Five quantum particles joined as a chain of five: bounds from springs

Five distinguishable particles of mass 1, except that number 5 has mass 2, move in the three-dimensional continuum at zero total momentum. They are bonded along 12, 23, 34, 45, and H = Σpᵢ²/2mᵢ + Σ_bonds v(r), with ħ = 1. Bound the ground-state energy E for v = −1/r and v = r⁴.

Bounds are rounded outwards (lower ones down, upper ones up), and the constants in their formulas in the safe direction. Percentages come from the printed numbers.

If the kinetic energy is at least Σap², with each p conjugate to its bond, then E is at least the sum of the lowest levels e(a) of ap² + v. The naive split divides each particle's 1/2m equally among its bonds. Any springs kr²/2 on the bonds give a split that wastes nothing: if their ground state has ⟨r²⟩ = (3/2)D on a bond, then a = kD²/2 and p = Σₗ⟨rₗ·r⟩pₗ/⟨r²⟩ (optimized Hall–Post). In the tables D, a and e are rounded down in turn, and sums count each bond of a row. For k = 1 the normal modes' z = ω² solve 2z⁴ − 15z³ + 36z² − 30z + 6 = 0, and are 0.288, 1.19, 2.46, 3.56, so Σω = ΣD ≈ 5.083.
bonds | naive a | D | a
12 | 1/2 + 1/4 = 3/4 | 1.358453 | 0.922697
23 | 1/4 + 1/4 = 1/2 | 1.294781 | 0.838228
34 | 1/4 + 1/4 = 1/2 | 1.283592 | 0.823804
45 | 1/4 + 1/4 = 1/2 | 1.146056 | 0.656722

For v = −1/r, scaling gives e(a) = −0.25/a. The best springs obey k ∝ 1/D^(3/2), solved by iteration (0.04 s) and rounded.
bond | naive e | e at k = 1 | tuned k | D | a | e
12 | −0.3334 | −0.2710 | 0.42 | 2.0830 | 0.9111 | −0.2744
23 | −0.5000 | −0.2983 | 0.53 | 1.7784 | 0.8381 | −0.2983
34 | −0.5000 | −0.3035 | 0.6 | 1.6373 | 0.8042 | −0.3109
45 | −0.5000 | −0.3807 | 1 | 1.1663 | 0.6801 | −0.3676
Summing over bonds gives E ≥ −1.8334 (naive), −1.2535 (k = 1) and −1.2512 (tuned k). Parabolas α + 0.0349 kr²/2 that touch v lie above it, so envelope theory gives Σα + (3/2)Σω ≤ −1.6674 + 5.9495 × √0.0349, and E ≤ −0.5559. A Gaussian with variances sD has ⟨H⟩ ≤ 1.4874/s − 2.5134/√s, so E ≤ −1.0617 at s = 1.4. Write it as exp(−ρ²/4s). Any function of this hyperradius ρ sees at most −0.49580∇² − 8.1489/ρ in 12 dimensions, the operator that reproduces those terms, so E ≤ −1.1068. On a tree, a product of two-body ground states has no cross terms, so E ≤ 3 e(1) + e(3/4) ≤ −1.0833. A sum of 50 Gaussians reaches −1.2204 (5.5 s).
Thus −1.2512 ≤ E ≤ −1.2204. Relative to the best upper bound, the three splits fall short by 50%, 2.7% and 2.5%, and the envelope misses by 54%. Tuning the springs closes 7% of the gap left at k = 1.

For v = r⁴, scaling gives e(a) ≥ 3.79967 a^(2/3). The best springs obey k ∝ D, solved by iteration (0.03 s) and rounded.
bond | naive e | e at k = 1 | tuned k | D | a | e
12 | 3.136 | 3.60123 | 1 | 1.359484 | 0.924098 | 3.60488
23 | 2.393 | 3.37795 | 0.97 | 1.314438 | 0.837957 | 3.37722
34 | 2.393 | 3.33909 | 0.96 | 1.312525 | 0.826906 | 3.34746
45 | 2.393 | 2.87078 | 0.89 | 1.211311 | 0.652937 | 2.85974
Summing over bonds gives E ≥ 10.315 (naive), 13.18905 (k = 1) and 13.18930 (tuned k). Parabolas α + 4.05 kr²/2 that touch v lie below it, so envelope theory gives Σα + (3/2)Σω ≥ −3.747 + 7.458 × √4.05, and E ≥ 11.261. A Gaussian with variances sD has ⟨H⟩ ≤ 1.8648/s + 101.49 s², so E ≤ 13.356 at s = 0.209. Functions of its hyperradius see at most −0.62160∇² + 0.60411 ρ⁴ in 12 dimensions, so E ≤ 13.294. On a tree, a product of two-body ground states has no cross terms, so E ≤ 3 e(1) + e(3/4) ≤ 14.536, as e(1) ≤ 3.79968. A sum of 50 Gaussians reaches 13.205 (1.5 s).
Thus 13.18930 ≤ E ≤ 13.205. Relative to the best upper bound, the three splits fall short by 22%, 0.12% and 0.12%, and the envelope misses by 15%. Tuning the springs closes 2% of the gap left at k = 1.